Delsarte–Yudin and Cohn–Woo three-point bounds for 48 particles on the sphere S⁴ with the Riesz repulsion 1/r⁵

N = 48 classical particles lie on the unit sphere in ℝ⁵, and r is the chord between two. The energy E sums 1/r⁵ over all 1128 pairs, and E₀ is its minimum.

Bounds are rounded outwards (lower ones down, upper ones up). The percentages that pairs and triples leave or close come from the printed bounds, and shares of the slack are rounded so that they add up.

With t = x·y = 1 − r²/2, a pair has f(t) = 1/(2 − 2t)^(5/2). The zonal polynomials of S⁴ are P₁ = t, P₂ = (5t² − 1)/4, P₃ = (7t³ − 3t)/4, P₄ = (21t⁴ − 14t² + 1)/8, P₅ = (33t⁵ − 30t³ + 5t)/8, P₆ = (429t⁶ − 495t⁴ + 135t² − 5)/64, … By the addition theorem, each structure factor S_k = 1 + (1/24) Σ_pairs P_k(t) is a sum of squares. For h = Σ c_k P_k,
E = 1152 c₀ − 24 h(1) + Σ_pairs (f − h) + 24 Σ_(k≥1) c_k S_k,
so E₀ ≥ 1152 c₀ − 24 h(1) if h ≤ f and c₁, c₂, … ≥ 0.

Where should h touch f? The uniform moments are ⟨t^j⟩ = 0, 1/5, 0, 3/35, 0, 1/21, … If S₁ to S_m vanished, a particle's 47 partners would have Σ t^j = 48⟨t^j⟩ − 1 = −1, 43/5, −1, 109/35, −1, 9/7, … up to j = m. Rule m, the Gauss or Radau quadrature for these sums, puts w partners at each root t of a polynomial. As f's derivatives are nonnegative, its Hermite interpolant there is an h ≤ f. Each has c_k ≥ 0, and proves E₀ ≥ 24 Σ w f. The last column is the rule's own 1 + Σ w P_(m+1)(t), which no real configuration can make negative. All entries are calculated from the unrounded t and w.
m | polynomial | t (w) | f(t) | lower bound | S_(m+1)
1 | 47t + 1 | −0.021 (47) | 0.1677 | 189 | −11
2 | (t + 1)(115t − 19) | −1 (7.52), 0.165 (39.48) | 0.03125, 0.2776 | 268 | −11
3 | 105t² + 10t − 19 | −0.476 (22.05), 0.380 (24.95) | 0.06683, 0.5850 | 385.6 | −3.8
4 | (t + 1)(133t² − 18t − 19) | −1 (2.04), −0.316 (25.09), 0.452 (19.87) | 0.03125, 0.08893, 0.7939 | 433.6 | −3.1
5 | 98t³ + 35t² − 32t − 5 | −5/7 (8.07), −1/7 (22.87), 1/2 (16.06) | 0.04594, 0.1266, 1.000 | 463.8 | 0.25
At m = 6 the rule needs w = −0.32 at t = −1. Rule 5 has S₇ = 4.0, S₈ = 1.8, S₉ = −1.3, S₁₀ = 0.82, S₁₁ = 1.4. Imposing S_k ≥ 0 up to k = 20 gives 467.3.

For an explicit h of degree 5, round the nodes to −0.7, −0.7, −0.1, −0.1, 0.5, 0.5 (doubled where h is tangent). Calculated unrounded and shown to 4 decimals, f's divided differences are
order 0: 0.0469, 0.0469, 0.1393, 0.1393, 1, 1
order 1: 0.069, 0.154, 0.3166, 1.4345, 5
order 2: 0.1416, 0.271, 1.8632, 5.9425
order 3: 0.2156, 1.3268, 6.7988
order 4: 0.926, 4.56
order 5: 3.0284
h = 0.0469 + 0.069(t + 0.7) + 0.1416(t + 0.7)² + 0.2156(t + 0.7)²(t + 0.1) + 0.926(t + 0.7)²(t + 0.1)² + 3.0284(t + 0.7)²(t + 0.1)²(t − 0.5)
= 0.1723 + 0.3521t + 0.3455t² + 1.6366t³ + 4.2572t⁴ + 3.0284t⁵
= 0.6063 + 1.7746 P₁ + 2.5469 P₂ + 2.5084 P₃ + 1.6218 P₄ + 0.7341 P₅.
Here f − h = (t + 0.7)²(t + 0.1)²(t − 0.5)² f⁽⁶⁾(ξ)/720 ≥ 0, h(1) = 9.792 and E₀ ≥ 463.

Could real particles follow rule 5? Call its shells A, B, C. The polynomials ℓ_a = Σ ℓ_ak P_k that are 1 on shell a and 0 on the others are 0.1853 − 0.5147 P₁ + 1.1529 P₂, 0.4278 − 0.5833 P₁ − 2.1778 P₂, 0.3869 + 1.098 P₁ + 1.0248 P₂. Sums of their products would be uniform averages, so a pair in shell c, at t, would carry 48 Σ ℓ_ak ℓ_bk P_k(t)/n_k − ℓ_a(1)δ_bc − ℓ_b(1)δ_ac triangles with the other sides a and b, where n_k = 1, 5, 14 counts harmonics. The table uses the unrounded t and ℓ, and takes each triangle on one of its sides.
ab on c | Gram determinant | count
AA on A | −1.259 | −0.048
AB on A | −0.187 | 0.741
AC on A | 0.24 | 6.378
BB on A | 0.42 | 12.756
BC on A | 0.321 | 9.37
CC on A | −0.367 | 0.315
BB on B | 0.933 | 9.333
BC on B | 0.73 | 8.031
CC on B | 0.408 | 4.724
CC on C | 0.5 | 8.179
The count is negative for AA on A. The count is positive, although a negative determinant forbids the triangle, for AB on A and CC on A.

For three distinct particles x, y, z let u = x·y, v = x·z, p = y·z − uv and q = (1 − u²)(1 − v²). The zonal polynomials of the azimuths about x become Q₀ = 1, Q₁ = p, Q₂ = (4p² − q)/3, Q₃ = 2p³ − pq, Q₄ = (16p⁴ − 12p²q + q²)/5, Q₅ = (16p⁵ − 16p³q + 3pq²)/3, … Averaged over triples, M_k[i, j] = 46⟨u^i v^j Q_k⟩ + ⟨u^(i+j) (1 − u²)^k⟩ is positive semidefinite, by the same addition theorem, and the Gram determinant requires q ≥ p². A semidefinite program adds this up to total degree D, and interval arithmetic verifies its bound.
D | moments | nearest shells t (w) with w > 0.06, uncertified | lower bound | seconds
10 | 66 | −0.76 (5.4), −0.43 (7.5), −0.08 (18.7), 0.51 (15.4) | no gain | 0.8
12 | 101 | −0.76 (5.6), −0.42 (7), −0.24 (1.4), −0.07 (17.6), 0.51 (15.3) | 467.4 | 1.9
14 | 146 | …, −0.33 (6.6), −0.07 (16.2), 0.16 (0.7), 0.51 (14.6), 0.55 (0.6) | 468.16 | 3.3
16 | 203 | …, −0.41 (6.7), −0.16 (10.5), 0.01 (8.6), 0.22 (0.5), 0.51 (14.9) | 469.13 | 46

The best of 1000 numerical descents has, numerically, 11 kinds of site, with t from −0.954 to 0.623. Its verified energy gives 469.13 ≤ E₀ ≤ 477.97. Pairs alone leave 2.2% of the upper bound. Triples close 0% of that at D = 10, 0.9% at D = 12, 8.1% at D = 14 and 17.2% at D = 16, leaving 1.8%.

At D = 16 the gain over pairs (uncertified) falls to 94% without q ≥ p², 93% without M₀, 30% without M₁, 36% without M₂, 34% without M₃, 73% without M₄ and 56% without M₅. These tests don't cover the other constraints. S₁ to S₉ are 0, 0.00017, 0, 0.0049, 0.00010, 0.76, 3.2, 1.4, 0.18 in the relaxed optimum (where 0 means under 10⁻⁴) and 2.1×10⁻⁶, 0.0024, 0.0011, 0.019, 0.026, 1.1, 2.6, 1.3, 0.45 in the trial. On the trial, the certificate's slack comes from penalized triangles (34%), M₅ (19%), M₂ (14%), M₄ (12%), M₃ (8%), M₆ (6%) and smaller terms (7%). No pair's slack can exceed the gap, so interval bounds on it show that a ground state has every r ≥ 0.49.